Error bounds on the quadrupole moment Θ_xx of the cyclopentadienyl anion

The cyclopentadienyl anion, C₅H₅⁻, is the planar ring CH–CH–CH–CH–CH, numbered 1 to 5 in that order. The ring atoms lie on a circle in the yz plane, with z pointing from its centre to C1 and numbers increasing from +z towards +y, and outside bonds are radial. Its bonds, and their symmetric copies, are C1–C2 = 1.42 and C–H = 1.09 Å. Ĥ is the Coulomb Hamiltonian of 6 π electrons (30 more are frozen) in 5 orbitals: π₁² π₂² π₃² of Hartree–Fock (RHF) in cc-pVDZ, and the 2 virtual π combinations closest to the STO-3G space. Its rounded integrals define a finite-basis problem, not the continuum one. Energies are in mEh, with totals counted from E(RHF) = −192.206 Eh. The Fock levels are π₁ −264, π₂ −56, π₃ −56, π₄ 581 and π₅ 581. Percentages are uncertified weights of vectors in excitations i → a of the RHF determinant (only the largest are listed).

ψ is the lowest of 28 ¹A₁ states (in C₂v), and A is the quadrupole moment Θ_xx, ½Σq(3x² − r²) over all charges q, about the centre of nuclear charge (in ea₀²). Operators are projected on these states. Atomic orbitals are the valence STO-3G functions, projected on the active orbitals and Löwdin-orthogonalized. Enclose ⟨A⟩ in ψ from the means E, a and standard deviations σ, Δ of Ĥ, A in trial states φ: the normalized Møller–Plesset wavefunctions through a given order. A sharp floor under the second level may be used. Bounds are rounded outwards. Widths are taken from the printed bounds; other table entries, intermediate steps and diagnostics use unrounded values.

As an exception, ratios quoted in the text come from the printed numbers. Bounds on sin θ are rounded up, and the worst-case cos θ down.

The one-electron matrix of A has the rounded eigenvalues 0.417, 1.155 (×2), 2.121 (×2), and the nuclei and frozen electrons add −6.609. Filling the unrounded ones from either end with 3 pairs gives A₋ = −1.16 ≤ A ≤ A₊ = 4.19. Shell by shell, RHF gives −6.609 (nuclei and frozen electrons) + 2×0.417 (π₁) + 2×1.155 (π₂) + 2×1.155 (π₃) ≈ −1.16. The determinant is an eigenstate of A, with Δ = 0, and its σ² = 191² is 15% π₂ π₃ → π₄ π₅, 12% π₃² → π₄² and 12% π₃² → π₅². The second ¹A₁ level (40% π₃ → π₅), rounded down, is β = 308. A verified Cholesky factorization of Ĥ − β plus a rank-one term proves that only ψ lies below it (this step needs the whole matrix, and is not timed below).

Write ψ = φ cos θ + χ sin θ, with χ ⊥ φ. Any admixture of levels above β adds to the spread of φ's energy, so (Temple, Eckart) tan θ ≤ σ/(β − E), which for order 1 is 72.59/(308 + 35.4): at worst, sin θ = 0.2069 and cos θ = 0.9783. If B ⪰ 0 has mean b in φ, Cauchy–Schwarz gives ⟨B⟩ ≥ ⟨ψ|B|φ⟩²/b ≥ (b cos θ − Δ sin θ)²/b for a positive bracket (Weinhold). Here a = −1.114 and Δ = 0.3094. For B = A + 1.16 the bracket is 0.046×0.9783 − 0.3094×0.2069 = −0.019, which adds nothing to A₋. For B = 4.19 − A the bracket is 5.304×0.9783 − 0.3094×0.2069 = 5.125, so ⟨A⟩ ≤ 4.19 − 5.125²/5.304 ≈ −0.76.

The same steps for each trial state, with the milliseconds taken to find it, give:
φ | dimension | ms | E | σ | a | Δ | sin θ ≤ | lower | upper
RHF | 1 | <0.1 | 0.0 | 191 | −1.156 | 0 | 0.527 | A₋ | 0.33
order 1 | 16 | <0.1 | −35.4 | 72.6 | −1.114 | 0.309 | 0.207 | A₋ | −0.76
order 2 | 28 | <0.1 | −40.4 | 29.7 | −1.078 | 0.420 | 0.0851 | −1.14 | −0.96
order 3 | 28 | 0.1 | −41.2 | 12.1 | −1.061 | 0.466 | 0.0347 | −1.091 | −1.022
order 4 | 28 | 0.2 | −41.3 | 4.82 | −1.054 | 0.484 | 0.0139 | −1.068 | −1.040
order 6 | 28 | 0.2 | −41.3 | 0.689 | −1.0511 | 0.493 | 0.00198 | −1.0531 | −1.0491
order 8 | 28 | 0.3 | −41.3 | 0.0895 | −1.05086 | 0.494 | 0.000257 | −1.05112 | −1.05060

The RHF value, −1.156402, is first excluded by order 2, and order 8 proves that correlation in this space raises ⟨A⟩ by 0.10528 to 0.10581 ea₀². ⟨A⟩ is negative, as order 1 is the first to prove. The width at order 8 is 0.50% of 0.105, the distance from RHF's −1.156 to the uncertified true −1.051.

Diagonalization (uncertified) gives E₀ = −41.30 and ⟨A⟩ = −1.050885, and locates the slack. For some of the trial states, the table compares the bound on sin θ that an exact E₀ would allow with the true value, and then shows what the error χ is made of and how much it changes ⟨A⟩:
φ | E − E₀ | Eckart's √((E − E₀)/(β − E₀)) | true sin θ | χ | cosine of χ and (A − a)φ | linear term, sin 2θ ⟨χ, Aφ⟩ | ⟨A⟩ − a
order 1 | 5.9 | 0.14 | 0.082 | 93% doubles | 0.90 | 0.046 | 0.063
order 2 | 0.93 | 0.052 | 0.032 | 85% doubles | 0.91 | 0.025 | 0.027
order 3 | 0.14 | 0.021 | 0.012 | 75% doubles | 0.88 | 0.0099 | 0.010
order 4 | 0.021 | 0.0077 | 0.0045 | 62% doubles | 0.79 | 0.0034 | 0.0035
order 6 | 0.00036 | 0.0011 | 0.00054 | 37% triples | 0.41 | 0.00022 | 0.00022

At order 2, the bound on sin θ is 2.7 times the truth: it allows for an error only 349 above E₀, while the root-mean-square excitation is 927.

With order 8's sin θ ≤ 0.000257, other observables are bounded too:
observable | range | RHF | a | Δ | lower | upper
C3–C4 π bond order, ½(u†v + v†u) summed over spin, for their atomic p_x orbitals u and v | [−1, 1] | 0.6472 | 0.62350 | 0.410 | 0.62328 | 0.62371
spatial extent, Σr² over the 6 active electrons, about the centre of nuclear charge (in a₀²) | [48.58, 55.94] | 55.9329 | 55.79480 | 0.663 | 55.79445 | 55.79514